Raising a lower bound with T1 and T2 operators, a few at a time: 6 electrons in 5 orbitals of acrolein with its H5–C1–C2–C3 dihedral at 70°

Acrolein (C₃H₄O, SMILES C=CC=O, with its heavy atoms numbered from the left), turned about its C1–C2 bond so that the dihedral H5–C1–C2–C3 is 70° (from 0°). Bond lengths in Å: C1–C2 1.33; C3–O 1.20. We keep 6 electrons in 5 delocalized RHF/cc-pVDZ orbitals, named by their main parts, and freeze the other 24. Filled in the mean field: 1 = π(C3–O) + π(C1–C2), 2 = p(O), 3 = π(C3–O) − π(C1–C2). Empty: 4 = π*(C1–C2) − π*(C3–O), 5 = π*(C1–C2) + π*(C3–O).

Let a_p and b_p remove an up and a down electron from orbital p, and E_pq = a_p†a_q + b_p†b_q. Then H = Σ h_pq E_pq + ½ Σ (pq|rs) (E_pq E_rs − δ_qr E_ps) is defined by these rounded integrals, with h_pq = h_qp and (pq|rs) = (qp|rs) = (rs|pq). Any others are set to zero. That can drop small repulsion integrals. With that and the rounding, this H is only a model of the active space. Energies are in millihartree.
h11 = −2542, h22 = −2778, h33 = −1780, h44 = −1714, h55 = −1704, h12 = −1, h13 = −340, h14 = −168, h15 = 163, h23 = −5, h24 = −8, h25 = −13, h34 = −315, h35 = 85, h45 = 372
(11|11) = 490, (11|22) = 518, (11|33) = 290, (11|44) = 337, (11|55) = 391, (22|22) = 749, (22|33) = 265, (22|44) = 315, (22|55) = 352, (33|33) = 382, (33|44) = 360, (33|55) = 349, (44|44) = 382, (44|55) = 372, (55|55) = 430
(12|12) = 21, (13|13) = 79, (14|14) = 74, (15|15) = 75, (23|23) = 6, (24|24) = 7, (25|25) = 6, (34|34) = 94, (35|35) = 65, (45|45) = 129
(11|13) = 97, (11|14) = 31, (11|15) = −19, (11|24) = 3, (11|25) = 3, (11|34) = 84, (11|35) = −18, (11|45) = −120, (22|12) = 2, (22|13) = 148, (22|14) = 97, (22|15) = −78, (22|23) = 2, (22|24) = 5, (22|25) = 6, (22|34) = 107, (22|35) = −52, (22|45) = −143, (33|13) = −40, (33|14) = −3, (33|15) = −18, (33|24) = −2, (33|34) = −15, (33|35) = 25, (33|45) = 63, (44|13) = −11, (44|15) = 6, (44|23) = 2, (44|34) = −20, (44|35) = −6, (44|45) = 17, (55|14) = −36, (55|15) = 19, (55|34) = 41, (55|35) = 37, (55|45) = −31
(12|23) = 11, (12|24) = 11, (12|25) = −10, (13|14) = 47, (13|15) = −24, (13|24) = 2, (13|25) = 2, (13|34) = 40, (13|35) = −39, (13|45) = −80, (14|15) = −56, (14|35) = −46, (14|45) = −9, (15|34) = −33, (15|35) = 4, (15|45) = −16, (23|24) = 6, (23|25) = −5, (24|25) = −6, (24|34) = 2, (24|45) = −3, (25|34) = 2, (25|45) = −2, (34|35) = 34, (34|45) = −59, (35|45) = 27

E₀ is the lowest energy of this finite-basis H for N↑ = 3 up and N↓ = 3 down electrons. Write u_p = a_p†a_p and d_p = b_p†b_p for the occupations. ⟨H⟩ is linear in the moments, the expectation values of normal-ordered products, which make up the reduced density matrices (RDMs). As H is real, we can take the state to be real, so that a product and its adjoint have the same moment. We also average every state over exchanging up and down, so that ⟨d1⟩ = ⟨u1⟩ and so on. Minimizing ⟨H⟩ over all values of the moments that meet a chosen set of necessary conditions is a semidefinite program, and gives a lower bound (the variational 2-RDM method, or bootstrap).

The N-representability conditions that we impose are:
- Sum rules: ⟨(N↑ − 3)X⟩ = ⟨(N↓ − 3)X⟩ = 0, where X is 1, a_p†a_q or b_p†b_q.
- The square O†O has ⟨O†O⟩ ≥ 0 for every real combination O of the operators in a chosen basis, so that their moment matrix ⟨A†B⟩ is positive semidefinite. It has a block for each way of changing N↑ and N↓, up to exchanging them: a†a (with b†b and 1), a†b, aa, ba, a†a†, a†b†, a and a†. Complete blocks give the P (pair), Q (hole pair) and G (particle–hole) conditions.

For a cubic operator O, the three-body terms cancel in the anticommutator {O†, O} = O†O + OO†, which we take as its square. So ⟨{O†, O}⟩ ≥ 0 is one more condition on the same moments (Erdahl). Cubic operators in the basis get blocks of their own, with entries ⟨{A†, B}⟩. The blocks are a†aa (with b†ba) and b†aa, which if complete give the T2 condition, and aaa and baa, which give T1. As in the T2′ condition, block a†aa can also take linear operators L′ and L″, through ⟨(O + L′)†(O + L′) + (O + L″)(O + L″)†⟩ ≥ 0.

This H is small enough to diagonalize, so we do that first. To make a trial state, we take the main kets of the exact lowest state, and optimize and round their amplitudes. This trial state, which we don't normalize, gives an upper bound. In its kets, pq creates the singlet pair a_p†b_q† + a_q†b_p†, and pp creates a_p†b_p†.
ψ = 1000|11 22 33⟩ − 190|11 22 44⟩ − 84|22 33 44⟩ − 77|22 33 55⟩ − 70|11 22 45⟩ − 69|13 22 45⟩ + 66|22 33 45⟩ − 64|11 22 55⟩ − 37|11 22 34⟩ + 36|22 44 55⟩ − 22|14 22 33⟩ − 21|15 22 34⟩ + 15|15 22 33⟩ + 11|13 22 44⟩ + 10|11 22 35⟩ + 9|22 34 55⟩ − 9|22 35 44⟩ − 6|11 33 44⟩ + 5|11 33 45⟩ − 5|15 22 44⟩ − 4|11 33 55⟩ + 3|11 23 44⟩ − 2|11 25 34⟩ − 2|13 22 55⟩
Its energy is U ≈ −8555.246, and its correlation energy, counted from its first ket, is 56. The orbitals hold 1.94, 2.00, 1.89, 0.12 and 0.05 electrons. By the gap we mean U minus the lower bound, and by a gain or loss a rise or fall of the lower bound. We also use E₀ to judge our progress and decide when to stop.

We start with every linear and quadratic operator in the basis. The bound is then −8556.821.

At each step we look for single operators or small groups that would rule out the current minimizer, and shortlist them, mainly by cheap estimates that use ψ. We try each candidate by solving again, and keep the one that raises the bound most per operator. Those that we show or work through are picked afterwards: the winner, and a sample that favours large gains and violations. Choices are made before rounding, and ties or very near ties are broken arbitrarily. Gains, losses and computed bounds follow from the rounded gaps, so a very small gain or loss shows as zero. Moments, matrix entries, weights and other diagnostics are each rounded from unrounded values, so they can disagree in the last digits, or show as zero when small. Numbers are computed in floating point unless they are called proved. Proved bounds are rounded outwards, and the windows between them come from the printed numbers, as do percentages. By the minimizer we mean the optimal moments, taken near their analytic centre if they aren't unique.

The dual solution is a certificate: it writes ⟨H⟩ as the bound plus nonnegative terms, such as weighted squares. A term's slack is its value in ψ, so the slacks add up to the gap and show where the bound, or ψ, falls short. In a tight certificate, an operator's square can therefore have a large weight only if the operator nearly annihilates ψ. A certificate's split into squares isn't unique, so squares that we quote in different places can come from different splits. In tables, O combines the new operators, and perhaps some already in the basis, so that its square has a negative average at the minimizer.

Step 1. The gap is 1.575. We try 12 candidates, and show 7.
Terms with most slack, taking at most one from each block: the square of u3 + d3 + 0.86 a4†a5 − 2.18 + … with weight 107 has 0.26; the square of b5a4 + b4a5 − 0.87 b5a1 − 0.87 b1a5 + … with weight 32 has 0.22.
add | O | ⟨{O†, O}⟩ | in ψ | gain
b1†a3a1, b3†a3a1, b5†a5a3 | b3†a3a1 − 0.9 b1†a3a1 − 0.7 b5†a5a3 | −0.0065 | 0.0022 | 0.310
b1†a4a1, b1†a5a3 | b1†a4a1 − 0.2 b1†a5a3 | −0.0022 | 0.0013 | 0.148
b1†a4a1, b1†a5a3, b5†a5a4 | b1†a4a1 + 0.5 b5†a5a4 − 0.2 b1†a5a3 | −0.0035 | 0.00087 | 0.277
b1†a4a1, b5†a5a4 | b1†a4a1 + b5†a5a4 | −0.0047 | 0.0025 | 0.156
b5a3a1, b1a4a1, b1a5a3 | b1a5a3 − 0.5 b5a3a1 − 0.2 b1a4a1 | −0.0034 | 0.00092 | 0.269
b5a3a1, b1a5a3 | b5a3a1 − b1a5a3 | −0.0046 | 0.0026 | 0.152
b5a4a1, b1a5a4, b3a5a4 | b3a5a4 − 0.9 b1a5a4 + 0.7 b5a4a1 | −0.0065 | 0.0022 | 0.321
We keep b5a4a1, b1a5a4 and b3a5a4. Since b5a4a1 takes an electron from the nearly empty orbital 5, and its adjoint puts an electron into the nearly full π(C3–O) + π(C1–C2), both nearly annihilate ψ, and its square averages to only 0.013 there. The new certificate has b5a4a1 in the square of b3a5a4 − 0.87 b1a5a4 + 0.51 b5a4a1, with weight 102, and its cross terms with b5a4a1 supply 90 of the coefficient 150 of ⟨a1†b5†b1a5⟩ in ⟨H⟩.

Step 2. The gap is 1.254. We try 32 candidates, and show 11.
Slack in each block or other part of the certificate, leaving out any that rounds to zero: a†a 0.41, a†b 0.21, ba 0.22, a†a† 0.06, a†b† 0.26, baa 0.09.
(a) The minimizer has ⟨u4⟩ = 0.0593 (0.0583 in ψ) and ⟨u3d4⟩ = 0.0134 (0.0150 in ψ). For A = b4a4a3, B = b4a5a3, C = b3a5a1 and D = b1a5a1,
⟨{A†, A}⟩ = 1 − ⟨u3⟩ − 2⟨u4⟩ + ⟨u3u4⟩ + ⟨u3d4⟩ + ⟨u4d4⟩ = 0.0093
⟨{A†, B}⟩ = −⟨a4†a5⟩ + ⟨u3a4†a5⟩ + ⟨d4a4†a5⟩ = −0.0103, ⟨{B†, B}⟩ = 1 − ⟨u3⟩ − ⟨u4⟩ − ⟨u5⟩ + ⟨u3u5⟩ + ⟨u3d4⟩ + ⟨u4d5⟩ = 0.0110
⟨{A†, C}⟩ = 0, ⟨{B†, C}⟩ = ⟨a1†b3†b4a3⟩ = −0.0001, ⟨{C†, C}⟩ = 1 − ⟨u1⟩ − ⟨u3⟩ − ⟨u5⟩ + ⟨u1u5⟩ + ⟨u1d3⟩ + ⟨u3d5⟩ = 0.0070
⟨{A†, D}⟩ = 0, ⟨{B†, D}⟩ = ⟨a1†b1†b4a3⟩ = −0.0038, ⟨{C†, D}⟩ = −⟨a1†a3⟩ + ⟨d1a1†a3⟩ + ⟨d5a1†a3⟩ = 0.0097, ⟨{D†, D}⟩ = 1 − 2⟨u1⟩ − ⟨u5⟩ + ⟨u1u5⟩ + ⟨u1d1⟩ + ⟨u1d5⟩ = 0.0159
So O = A + B − 0.7C + 0.6D has ⟨{O†, O}⟩ = −0.0037, against 0.0053 in ψ.
Adding b1a5a1, b3a5a1, b4a4a3 and b4a5a3 gains 0.328.
(b) The minimizer has ⟨u1d4⟩ = 0.0451 (0.0442 in ψ) and ⟨a1†a4†a5a3⟩ = 0.0138 (0.0131 in ψ; coefficient −188 in ⟨H⟩). For A = b1†a4a1 and B = b1†a5a3,
⟨{A†, A}⟩ = ⟨u1⟩ + ⟨u1u4⟩ − ⟨u1d1⟩ − ⟨u1d4⟩ = 0.0024
⟨{A†, B}⟩ = ⟨a1†a4†a5a3⟩ = 0.0138, ⟨{B†, B}⟩ = ⟨u1⟩ − ⟨u1d3⟩ − ⟨u1d5⟩ + ⟨u3u5⟩ = 0.049
So O = A − 0.3B has ⟨{O†, O}⟩ = −0.0015, against 0.0011 in ψ.
Adding b1†a4a1 and b1†a5a3 gains 0.090, though neither helps alone.
Gains from other candidates: b1a4a1, b3a5a1 and b1a5a3 → 0.232; b1a4a1, b3a5a1, b1a5a3 and b5a5a4 → 0.314; b1a4a1 and b1a5a3 → 0.145; b5a5a1 → 0.072; b1a4a3 → 0.074; b3a4a3 → 0.060; b4a4a3 → 0.012; b1a5a3 → 0.034; b4a5a4 → 0.008.
We keep b1a5a1, b3a5a1, b4a4a3 and b4a5a3. Since b1a5a1 takes an electron from the nearly empty orbital 5, and its adjoint puts an electron into the nearly full π(C3–O) + π(C1–C2), both nearly annihilate ψ, and its square averages to only 0.019 there. The new certificate has b1a5a1 in the square of b4a4a3 + 0.89 b4a5a3 + 0.69 b3a5a4 + 0.52 b1a5a1 + …, with weight 63, and its cross terms with b1a5a1 supply 104 of the coefficient 188 of ⟨a1†b1†b4a3⟩ in ⟨H⟩.

Step 3. The gap is 0.926. We try 31 candidates, and show 8.
Terms with most slack: the square of u3 + d3 + 0.96 a4†a5 − 1.97 + … with weight 87 has 0.15; the square of b5a5 − 0.9 b5a4 − 0.9 b4a5 + 0.89 b4a4 + … with weight 56 has 0.12.
The minimizer has ⟨u4⟩ = 0.0593 (0.0583 in ψ) and ⟨a4†b4†b5a5⟩ = 0.0188 (0.0170 in ψ; coefficient 258 in ⟨H⟩). For A = b4a4a3, B = b5a5a3, C = b1a3a1 and D = b3a4a3,
⟨{A†, A}⟩ = 1 − ⟨u3⟩ − 2⟨u4⟩ + ⟨u3u4⟩ + ⟨u3d4⟩ + ⟨u4d4⟩ = 0.01024
⟨{A†, B}⟩ = ⟨a4†b4†b5a5⟩ = 0.01885, ⟨{B†, B}⟩ = 1 − ⟨u3⟩ − 2⟨u5⟩ + ⟨u3u5⟩ + ⟨u3d5⟩ + ⟨u5d5⟩ = 0.0419
⟨{A†, C}⟩ = −⟨a1†b1†b4a4⟩ = 0.0773, ⟨{B†, C}⟩ = −⟨a1†b1†b5a5⟩ = 0.0848, ⟨{C†, C}⟩ = 1 − 2⟨u1⟩ − ⟨u3⟩ + ⟨u1u3⟩ + ⟨u1d1⟩ + ⟨u1d3⟩ = 0.920
⟨{A†, D}⟩ = −⟨a3†a4⟩ + ⟨d3a3†a4⟩ + ⟨d4a3†a4⟩ = 0.001, ⟨{B†, D}⟩ = ⟨a3†b4†b5a5⟩ = 0.003, ⟨{C†, D}⟩ = −⟨a1†b1†b4a3⟩ = 0.00, ⟨{D†, D}⟩ = 1 − 2⟨u3⟩ − ⟨u4⟩ + ⟨u3u4⟩ + ⟨u3d3⟩ + ⟨u3d4⟩ = 0.02
So O = A − 0.34B − 0.05C − 0.01D has ⟨{O†, O}⟩ = −0.00028, against 0.00057 in ψ.
Adding b1a3a1, b3a4a3 and b5a5a3 gains 0.204, and separately they gain 0.007, 0.061 and 0.035.
Other candidates:
add | O | ⟨{O†, O}⟩ | in ψ | gain
b1†a4a1, b1†a5a3 | b1†a4a1 − 0.3 b1†a5a3 | −0.00074 | 0.0011 | 0.022
b1a3a1, b5a4a3, b5a5a3 | b5a4a1 − 0.8 b5a4a3 − 0.5 b5a5a3 − 0.06 b1a3a1 | −0.0024 | 0.00049 | 0.203
b1a3a1, b5a5a3 | b4a4a3 + 0.4 b5a4a1 − 0.4 b5a5a3 − 0.06 b1a3a1 | −0.0014 | 0.0010 | 0.095
b3a3a1, b4a4a1, b3a4a3 | b4a4a1 − 0.7 b5a4a1 − 0.6 b4a5a3 + 0.11 b3a4a3 + 0.1 b3a3a1 | −0.0022 | 0.00030 | 0.227
b5a3a1 | b5a3a1 − 0.4 b3a5a1 | −0.00081 | 0.00043 | 0.029
b3a4a3 | b3a5a1 − 0.5 b3a4a3 + 0.5 b3a5a4 − 0.4 b1a5a1 | −0.0011 | 0.00063 | 0.061
b3a5a3 | b3a5a1 − 0.7 b1a5a1 + 0.5 b3a5a4 + 0.3 b3a5a3 | −0.00094 | 0.0013 | 0.035
We keep b3a3a1, b4a4a1 and b3a4a3. To see why b4a4a1 and b3a3a1 go together, note that b4a4a1|11 22 44⟩ = b3a3a1|11 22 33⟩. These kets have amplitudes −190 and 1000 in ψ, so they cancel in b4a4a1 + 0.19 b3a3a1. Its square averages to 0.0049 in ψ, against 0.039 for b4a4a1 alone. The new certificate has b3a3a1 in the square of b4a4a1 − 0.76 b5a4a1 − 0.72 b4a5a3 + 0.23 b3a4a3 + 0.11 b3a3a1 + …, with weight 76, and its cross terms with b3a3a1 supply −3.9 of the coefficient −12 of ⟨d3a1†a4⟩ in ⟨H⟩.

Step 4. The gap is 0.699. We try 30 candidates, and show 12.
Slack by part: a†a 0.20, a†b 0.10, ba 0.09, a†a† 0.03, a†b† 0.13, baa 0.15.
(a) The minimizer has ⟨u5⟩ = 0.0269 (0.0263 in ψ) and ⟨u1d5⟩ = 0.0105 (0.0111 in ψ). For A = b1a5a4, B = b5a4a1 and C = b5a5a1,
⟨{A†, A}⟩ = 1 − ⟨u1⟩ − ⟨u4⟩ − ⟨u5⟩ + ⟨u1d4⟩ + ⟨u1d5⟩ + ⟨u4u5⟩ = 0.0016
⟨{A†, B}⟩ = −⟨a1†b5†b1a5⟩ = 0.0021, ⟨{B†, B}⟩ = 1 − ⟨u1⟩ − ⟨u4⟩ − ⟨u5⟩ + ⟨u1u4⟩ + ⟨u1d5⟩ + ⟨u4d5⟩ = 0.0114
⟨{A†, C}⟩ = ⟨a1†b4†b1a5⟩ = −0.0004, ⟨{B†, C}⟩ = −⟨a4†a5⟩ + ⟨u1a4†a5⟩ + ⟨d5a4†a5⟩ = 0.0103, ⟨{C†, C}⟩ = 1 − ⟨u1⟩ − 2⟨u5⟩ + ⟨u1u5⟩ + ⟨u1d5⟩ + ⟨u5d5⟩ = 0.0107
So O = A − 0.9B + 0.9C has ⟨{O†, O}⟩ = −0.0017, against 0.0014 in ψ.
Adding b5a5a1 gains 0.097.
(b) The minimizer has ⟨d1a4†a5⟩ = 0.0142 (0.0152 in ψ; coefficient −480 in ⟨H⟩) and ⟨u1d4⟩ = 0.0449 (0.0442 in ψ). For A = b1†a4a1, B = b1†a5a1 and C = b1†a4a3,
⟨{A†, A}⟩ = ⟨u1⟩ + ⟨u1u4⟩ − ⟨u1d1⟩ − ⟨u1d4⟩ = 0.0035
⟨{A†, B}⟩ = ⟨u1a4†a5⟩ − ⟨d1a4†a5⟩ = 0.0005, ⟨{B†, B}⟩ = ⟨u1⟩ + ⟨u1u5⟩ − ⟨u1d1⟩ − ⟨u1d5⟩ = 0.0092
⟨{A†, C}⟩ = −⟨d1a1†a3⟩ + ⟨u4a1†a3⟩ = −0.0065, ⟨{B†, C}⟩ = ⟨a1†a5†a4a3⟩ = 0.0086, ⟨{C†, C}⟩ = ⟨u1⟩ − ⟨u1d3⟩ − ⟨u1d4⟩ + ⟨u3u4⟩ = 0.0180
So O = A − 0.6B + 0.6C has ⟨{O†, O}⟩ = −0.0013, against 0.00023 in ψ.
Adding b1†a4a1, b1†a5a1 and b1†a4a3 gains 0.069, though none of them helps alone.
(c) The minimizer has ⟨u2a4†a5⟩ = 0.0044 (0.0050 in ψ; coefficient −548 in ⟨H⟩) and ⟨u2d5⟩ = 0.0267 (0.0262 in ψ). For A = b2†a5a2 and B = b2†a4a2,
⟨{A†, A}⟩ = ⟨u2⟩ + ⟨u2u5⟩ − ⟨u2d2⟩ − ⟨u2d5⟩ = 0.00004
⟨{A†, B}⟩ = ⟨u2a4†a5⟩ − ⟨d2a4†a5⟩ = −0.00018, ⟨{B†, B}⟩ = ⟨u2⟩ + ⟨u2u4⟩ − ⟨u2d2⟩ − ⟨u2d4⟩ = 0.00017
So O = A + 0.7B has ⟨{O†, O}⟩ = −0.00013, against 0.000008 in ψ.
Adding b2†a4a2 and b2†a5a2 gains 0.003, though neither helps alone.
Gains from other candidates: b3a2a1 → 0.010; b1a3a1 → 0.012; b1a4a1 → 0.010; b4a5a1 → 0.049; b1a3a2 → 0.008; b5a4a2 → 0.016; b5a4a3 → 0.022; b1a5a3 → 0.069; b3a5a3 → 0.033.
We keep b5a5a1. The new certificate has b5a5a1 in the square of b5a4a1 − 0.81 b5a5a1 − 0.64 b4a4a3 − 0.53 b1a5a4 + …, with weight 76, and its cross terms with b5a5a1 supply −124 of the coefficient −256 of ⟨u1a4†a5⟩ in ⟨H⟩.

Step 5. The gap is 0.602. We try 31 candidates, and show 8.
Terms with most slack: the square of u3 + d3 + 0.75 u4 − 2.49 + … with weight 109 has 0.12; the square of b4a5a3 + 0.86 b3a5a4 − 0.76 b4a4a1 + 0.7 b4a4a3 + … with weight 72 has 0.08; the square of a3†b3† + 0.57 a2†b2† − 0.41 a1†b3† − 0.41 a3†b1† + … with weight 148 has 0.07.
(a) The minimizer has ⟨u2a4†a5⟩ = 0.00472 (0.00502 in ψ; coefficient −548 in ⟨H⟩) and ⟨u2d5⟩ = 0.0266 (0.0262 in ψ). For A = b2†a4a2 and B = b2†a5a2,
⟨{A†, A}⟩ = ⟨u2⟩ + ⟨u2u4⟩ − ⟨u2d2⟩ − ⟨u2d4⟩ = 0.00011
⟨{A†, B}⟩ = ⟨u2a4†a5⟩ − ⟨d2a4†a5⟩ = −0.00020, ⟨{B†, B}⟩ = ⟨u2⟩ + ⟨u2u5⟩ − ⟨u2d2⟩ − ⟨u2d5⟩ = 0.00010
So O = A + B has ⟨{O†, O}⟩ = −0.00019, against 0.000013 in ψ.
Adding b2†a4a2 and b2†a5a2 gains 0.002, though neither helps alone.
(b) The minimizer has ⟨d3a3†a5⟩ = 0.0048 (0.0075 in ψ; coefficient 100 in ⟨H⟩) and ⟨d3a3†a4⟩ = −0.0319 (−0.0333 in ψ; coefficient −60 in ⟨H⟩). For A = b3a5a3, B = b3a4a3, C = b3a5a4 and D = b4a5a4,
⟨{A†, A}⟩ = 1 − 2⟨u3⟩ − ⟨u5⟩ + ⟨u3u5⟩ + ⟨u3d3⟩ + ⟨u3d5⟩ = 0.04730
⟨{A†, B}⟩ = −⟨a4†a5⟩ + ⟨u3a4†a5⟩ + ⟨d3a4†a5⟩ = −0.02530, ⟨{B†, B}⟩ = 1 − 2⟨u3⟩ − ⟨u4⟩ + ⟨u3u4⟩ + ⟨u3d3⟩ + ⟨u3d4⟩ = 0.01819
⟨{A†, C}⟩ = −⟨a3†a4⟩ + ⟨d3a3†a4⟩ + ⟨u5a3†a4⟩ = −0.00614, ⟨{B†, C}⟩ = ⟨a3†a5⟩ − ⟨d3a3†a5⟩ − ⟨u4a3†a5⟩ = 0.00266, ⟨{C†, C}⟩ = 1 − ⟨u3⟩ − ⟨u4⟩ − ⟨u5⟩ + ⟨u3d4⟩ + ⟨u3d5⟩ + ⟨u4u5⟩ = 0.0025
⟨{A†, D}⟩ = ⟨a3†b3†b4a4⟩ = −0.1797, ⟨{B†, D}⟩ = −⟨a3†b3†b5a4⟩ = 0.0624, ⟨{C†, D}⟩ = −⟨a3†a4⟩ + ⟨d4a3†a4⟩ + ⟨d5a3†a4⟩ = 0.0331, ⟨{D†, D}⟩ = 1 − 2⟨u4⟩ − ⟨u5⟩ + ⟨u4u5⟩ + ⟨u4d4⟩ + ⟨u4d5⟩ = 0.918
So O = A + 0.9B − 0.5C + 0.15D has ⟨{O†, O}⟩ = −0.00051, against 0.00069 in ψ.
Adding b3a5a3 and b4a5a4 gains 0.105, and separately they gain 0.023 and 0.020.
Gains from other candidates: b1a3a1, b5a4a3 and b5a5a3 → 0.127; b4a3a1 → 0.037; b3a4a1 → 0.027; b4a5a1 → 0.039; b1a5a3 → 0.042; b4a5a4 → 0.020.
We keep b3a5a3 and b4a5a4. Note that (b3a5a3)†|11 22 44⟩ = (b4a5a4)†|11 22 33⟩. These kets have amplitudes −190 and 1000 in ψ, so they cancel in the adjoint of b3a5a3 + 0.19 b4a5a4. Its square averages to 0.013 in ψ, against 0.047 for b3a5a3 alone.

Step 6. The gap is 0.497. We try 31 candidates, and show 9.
Slack by part: a†a 0.16, a†b 0.06, ba 0.06, a†a† 0.01, a†b† 0.11, baa 0.10.
(a) The minimizer has ⟨u4⟩ = 0.0588 (0.0583 in ψ) and ⟨u5⟩ = 0.0266 (0.0263 in ψ). For A = b5a4a1, B = b5a4a3, C = b5a5a3 and D = b1a3a1,
⟨{A†, A}⟩ = 1 − ⟨u1⟩ − ⟨u4⟩ − ⟨u5⟩ + ⟨u1u4⟩ + ⟨u1d5⟩ + ⟨u4d5⟩ = 0.01226
⟨{A†, B}⟩ = −⟨a1†a3⟩ + ⟨u4a1†a3⟩ + ⟨d5a1†a3⟩ = 0.00320, ⟨{B†, B}⟩ = 1 − ⟨u3⟩ − ⟨u4⟩ − ⟨u5⟩ + ⟨u3u4⟩ + ⟨u3d5⟩ + ⟨u4d5⟩ = 0.01664
⟨{A†, C}⟩ = ⟨a1†a4†a5a3⟩ = 0.01282, ⟨{B†, C}⟩ = −⟨a4†a5⟩ + ⟨u3a4†a5⟩ + ⟨d5a4†a5⟩ = −0.01551, ⟨{C†, C}⟩ = 1 − ⟨u3⟩ − 2⟨u5⟩ + ⟨u3u5⟩ + ⟨u3d5⟩ + ⟨u5d5⟩ = 0.0408
⟨{A†, D}⟩ = ⟨a1†b3†b4a5⟩ = 0.0434, ⟨{B†, D}⟩ = −⟨a1†b1†b5a4⟩ = −0.0625, ⟨{C†, D}⟩ = −⟨a1†b1†b5a5⟩ = 0.0796, ⟨{D†, D}⟩ = 1 − 2⟨u1⟩ − ⟨u3⟩ + ⟨u1u3⟩ + ⟨u1d1⟩ + ⟨u1d3⟩ = 0.92
So O = A − 0.9B − 0.5C − 0.06D has ⟨{O†, O}⟩ = −0.00047, against 0.00057 in ψ.
Adding b1a3a1, b5a4a3 and b5a5a3 gains 0.185, and separately they gain 0.020, 0.034 and 0.011.
(b) For A = b2†a5a2 and B = b2†a4a2,
⟨{A†, A}⟩ = ⟨u2⟩ + ⟨u2u5⟩ − ⟨u2d2⟩ − ⟨u2d5⟩ = 0.00007
⟨{A†, B}⟩ = ⟨u2a4†a5⟩ − ⟨d2a4†a5⟩ = −0.00026, ⟨{B†, B}⟩ = ⟨u2⟩ + ⟨u2u4⟩ − ⟨u2d2⟩ − ⟨u2d4⟩ = 0.00016
So O = A + 0.8B has ⟨{O†, O}⟩ = −0.00024, against 0.000009 in ψ.
Adding b2†a4a2 and b2†a5a2 gains 0.006, though neither helps alone.
Gains from other candidates: b2a2a1 → 0.030; b1a3a1, b1a4a3 and b5a5a3 → 0.106; b4a3a1 → 0.012; b3a4a1 → 0.021; b4a4a2 → 0.032; b5a4a3 and b5a5a3 → 0.111; b1a5a3 → 0.057.
We keep b1a3a1, b5a4a3 and b5a5a3.

Step 7. The gap is 0.312. We try 29 candidates, and show 3.
Slack by part: a†a 0.086, a†b 0.056, ba 0.015, a†a† 0.006, a†b† 0.090, baa 0.059.
add | O | ⟨{O†, O}⟩ | in ψ | gain
b2a2a1 | b5a4a1 − 0.8 b5a5a1 − 0.4 b4a4a3 − 0.2 b4a4a1 + 0.2 b5a4a3 − 0.02 b2a2a1 | −0.00016 | 0.00025 | 0.041
b5a3a1 | b5a3a1 − 0.4 b3a5a1 + 0.4 b5a4a3 − 0.3 b5a5a1 + 0.1 b5a5a3 | −0.00033 | 0.00018 | 0.040
b1a5a3 | b1a5a3 − 0.4 b1a5a1 − 0.3 b3a4a3 − 0.2 b4a5a3 | −0.00028 | 0.00027 | 0.039
We keep b2a2a1, which takes three electrons from π(C3–O) + π(C1–C2) and p(O).

Step 8. The gap is 0.271. We try 29 candidates, and show 3.
Terms with most slack: the square of a3†b3† + 0.66 a2†b2† − 0.47 a1†b3† − 0.47 a3†b1† + … with weight 89 has 0.030; the square of a1†b5 − 0.45 a1†b4 − 0.3 a3†b4 + 0.14 a4†b5 + … with weight 186 has 0.028.
add | O | ⟨{O†, O}⟩ | in ψ | gain
b1†a4a1, b1†a5a1, b1†a4a3 | b1†a4a1 − 0.6 b1†a5a1 + 0.6 b1†a4a3 | −0.00016 | 0.00023 | 0.003
b5a3a1 | b5a3a1 − 0.4 b5a5a1 + 0.4 b5a4a3 − 0.35 b3a5a1 + 0.16 b5a5a3 | −0.00030 | 0.00019 | 0.040
b1a4a3 | b1a5a4 − 0.6 b1a4a3 − 0.4 b4a4a3 + 0.3 b1a5a1 + 0.2 b3a5a3 + 0.02 b1a3a1 | −0.00037 | 0.00027 | 0.028
We keep b5a3a1.

Step 9. The gap is 0.231. We try 30 candidates, and show 3.
add | O | ⟨{O†, O}⟩ | in ψ | gain
b3a3a2 | (no short one found with round coefficients and a sizeable violation) | – | – | 0.026
b1a4a3 | b1a4a3 − 0.9 b5a3a1 − 0.7 b1a5a4 + 0.6 b3a4a3 − 0.45 b1a5a1 + 0.13 b5a5a3 | −0.00012 | 0.00029 | 0.020
b1a5a3 | b1a5a3 − 0.7 b3a5a1 + 0.2 b4a4a3 | −0.00018 | 0.00018 | 0.012
We keep b3a3a2, which takes three electrons from p(O) and π(C3–O) − π(C1–C2).

Step 10. The gap is 0.205. We try 29 candidates, and show 2.
Slack by part: a†a 0.041, a†b 0.029, ba 0.012, a†a† 0.004, a†b† 0.068, baa 0.051.
add | O | ⟨{O†, O}⟩ | in ψ | gain
b4a3a1 | b5a3a1 + 0.9 b4a3a1 − 0.3 b3a4a3 − 0.04 b5a5a3 + 0.03 b3a3a1 + 0.01 b1a3a1 | −0.00014 | 0.000063 | 0.018
b1a4a3 | b1a4a3 − 0.7 b5a3a1 − 0.7 b1a5a4 + 0.6 b3a4a3 − 0.5 b1a5a1 + 0.13 b5a5a3 | −0.00021 | 0.00026 | 0.022
We keep b1a4a3. The new certificate has b1a4a3 in the square of b4a4a3 − 0.74 b1a5a4 − 0.72 b5a3a1 + 0.72 b1a4a3 + …, with weight 75.

Step 11. The gap is 0.183. We try 29 candidates, and show 3.
Terms with most slack: the square of b4a4a3 + 0.7 b4a5a3 + 0.69 b5a4a1 − 0.66 b3a4a3 + … with weight 135 has 0.022; the square of a1†b5 − 0.39 a1†b4 − 0.21 a3†b4 − 0.14 a2†b2 + … with weight 195 has 0.021; the square of a3†b3† + 0.84 a2†b2† − 0.33 a1†b3† − 0.33 a3†b1† + … with weight 140 has 0.020.
add | O | ⟨{O†, O}⟩ | in ψ | gain
b4a3a1 | b5a3a1 + 0.8 b4a3a1 − 0.27 b3a4a3 + 0.03 b3a3a1 | −0.000093 | 0.00010 | 0.010
b1a5a3 | b1a5a3 − 0.5 b1a5a1 + 0.5 b1a4a3 − 0.34 b5a3a1 + 0.2 b4a4a3 | −0.00010 | 0.00010 | 0.010
b5a5a4 | b3a5a3 + 0.73 b3a4a3 − 0.35 b1a4a3 + 0.114 b4a5a4 + 0.02 b5a5a4 + 0.01 b1a3a1 | −0.000064 | 0.000028 | 0.017
We keep b5a5a4.

Step 12. The gap is 0.166. We try 28 candidates, and show 11.
For A = b1a5a3, B = b1a5a1, C = b1a4a3 and D = b4a4a3,
⟨{A†, A}⟩ = 1 − ⟨u1⟩ − ⟨u3⟩ − ⟨u5⟩ + ⟨u1d3⟩ + ⟨u1d5⟩ + ⟨u3u5⟩ = 0.004390
⟨{A†, B}⟩ = −⟨a1†a3⟩ + ⟨d1a1†a3⟩ + ⟨u5a1†a3⟩ = 0.006749, ⟨{B†, B}⟩ = 1 − 2⟨u1⟩ − ⟨u5⟩ + ⟨u1u5⟩ + ⟨u1d1⟩ + ⟨u1d5⟩ = 0.01904
⟨{A†, C}⟩ = −⟨a4†a5⟩ + ⟨d1a4†a5⟩ + ⟨u3a4†a5⟩ = −0.000122, ⟨{B†, C}⟩ = ⟨a1†a5†a4a3⟩ = 0.008783, ⟨{C†, C}⟩ = 1 − ⟨u1⟩ − ⟨u3⟩ − ⟨u4⟩ + ⟨u1d3⟩ + ⟨u1d4⟩ + ⟨u3u4⟩ = 0.00952
⟨{A†, D}⟩ = ⟨a1†b5†b4a4⟩ = −0.00157, ⟨{B†, D}⟩ = 0, ⟨{C†, D}⟩ = −⟨a1†a4⟩ + ⟨d3a1†a4⟩ + ⟨d4a1†a4⟩ = 0.00055, ⟨{D†, D}⟩ = 1 − ⟨u3⟩ − 2⟨u4⟩ + ⟨u3u4⟩ + ⟨u3d4⟩ + ⟨u4d4⟩ = 0.0105
So O = A − 0.6B + 0.57C + 0.1D has ⟨{O†, O}⟩ = −0.000054, against 0.00010 in ψ.
Adding b1a5a3 gains 0.021.
Gains from other candidates: b3a2a1 → 0.004; b4a3a1 → 0.013; b1a4a1, b3a4a1 and b1a5a3 → 0.042; b4a5a1 → 0.009; b1a3a2 → 0.007; b4a3a2 → 0.002; b4a4a2 → 0.001; b2a5a2 → 0.001; b2a4a3 → 0.004; b2a5a4 → 0.001.
We keep b1a5a3.

Step 13. The gap is 0.145. We try 31 candidates, and show 3.
add | O | ⟨{O†, O}⟩ | in ψ | gain
b2†a4a2, b2†a5a2 | b2†a4a2 + 0.7 b2†a5a2 | −0.000050 | 0.000012 | 0.000
b4a3a1 | b5a3a1 + 0.8 b4a3a1 − 0.27 b3a4a3 + 0.025 b3a3a1 | −0.000061 | 0.000077 | 0.008
b4a5a1 | (no short one found with round coefficients and a sizeable violation) | – | – | 0.011
We keep b4a5a1.

Steps 14 to 16, showing only what we keep:
step | gap | add | O | ⟨{O†, O}⟩ | in ψ | gain
14 | 0.134 | b3a4a1 | (no short one found with round coefficients and a sizeable violation) | – | – | 0.010
15 | 0.124 | b1a4a1 | (no short one found with round coefficients and a sizeable violation) | – | – | 0.007
16 | 0.117 | b3a2a1 | (no short one found with round coefficients and a sizeable violation) | – | – | 0.006

With 26 operators added, the bound is −8555.357 and the gap is 0.111. We stop here, because little is left to gain in this way.

Gains from completing one block: a†aa → 0.086; b†aa → 0.059; aaa → 0.000; baa → 0.042.
Completing every cubic block would leave a gap of 0.025.

To see which of the first 15 choices still matter, we take each out of the final basis in turn:
operators | gain when added | loss if removed now
b5a4a1, b1a5a4, b3a5a4 | 0.321 | 0.084
b1a5a1, b3a5a1, b4a4a3, b4a5a3 | 0.328 | 0.185
b3a3a1, b4a4a1, b3a4a3 | 0.227 | 0.113
b5a5a1 | 0.097 | 0.018
b3a5a3, b4a5a4 | 0.105 | 0.130
b1a3a1, b5a4a3, b5a5a3 | 0.185 | 0.086
b2a2a1 | 0.041 | 0.010
b5a3a1 | 0.040 | 0.008
b3a3a2 | 0.026 | 0.026
b1a4a3 | 0.022 | 0.014
b5a5a4 | 0.017 | 0.031
b1a5a3 | 0.021 | 0.021
b4a5a1 | 0.011 | 0.007
b3a4a1 | 0.010 | 0.009
b1a4a1 | 0.007 | 0.007

A cheaper search takes the candidate with the highest score per operator at each step, without trying the others. Let −v be the lowest eigenvalue that the candidate's block would have at the minimizer, and s the average in ψ of that eigenvector's square. From the same start, each score picks up to 13 operators, and stops sooner if it finds no candidate that fits. These are its picks, and the gap after each:
By the violation v: b1†a4a1 and b5†a5a4 → 1.419; b1†a5a3 → 1.298; b1†a4a3 and b3†a4a1 → 1.180; b5†a3a1 → 0.981; b1†a5a1 → 0.783; b3†a4a3 → 0.749; b4†a3a1 → 0.696; b3†a5a1 → 0.658; b3†a5a3 → 0.594; b3†a3a1 → 0.564; b5†a5a3 → 0.511.
By the relative violation v/(v + s): b3†a4a3 and b5†a5a4 → 1.542; b1†a3a1 → 1.525; b1†a4a1 → 1.363; b4†a5a1 → 1.327; b4†a3a1 → 1.292; b1†a5a3 → 1.092; b5†a3a1 → 0.973; b1†a4a3 → 0.891; b1†a5a1 → 0.733; b3†a5a1 → 0.649; b3†a4a1 → 0.542; b4†a5a4 → 0.516.
By their product v²/(v + s): b1†a4a1 and b5†a5a4 → 1.419; b1†a5a3 → 1.298; b1†a4a3 and b3†a4a1 → 1.180; b5†a3a1 → 0.981; b1†a5a1 → 0.783; b3†a5a1 and b3†a5a3 → 0.671; b4†a3a1 → 0.612; b5†a4a3 and b5†a5a3 → 0.501; b5†a5a1 → 0.432.
The search above left 0.497 after 13 operators.

The sum-of-squares certificate for the conditions that we chose, rounded to rational numbers and verified in exact arithmetic, proves E₀ ≥ −8555.358. These are some of its main squares:
weight | operator | slack
218 | b4a4a3 − 0.71 b3a4a3 + 0.63 b4a5a3 − 0.61 b3a5a3 + … | 0.008
118 | b3a5a3 − 0.75 b5a5a1 + 0.58 b3a4a3 + 0.55 b5a4a3 + … | 0.006
99 | b1a5a3 + 0.73 b1a4a3 − 0.44 b1a5a1 − 0.44 b4a5a3 + … | 0.004
57 | b5a4a1 − 0.63 b4a4a1 − 0.57 b5a4a3 + 0.57 b4a5a3 + … | 0.005
34 | b3a5a1 − 0.71 b3a5a4 − 0.67 b4a5a1 − 0.5 b3a4a3 + … | 0.002
24 | b1a5a4 − 0.92 b4a5a3 − 0.87 b5a5a3 + 0.86 b5a5a1 + … | 0.002

With the trial state, we have proved −8555.358 ≤ E₀ ≤ −8555.246, a window of 0.112, or 0.20% of ψ's correlation energy. Our earlier diagonalization gave E₀ ≈ −8555.271, so the lower bound is off by 0.087 and the upper by 0.025.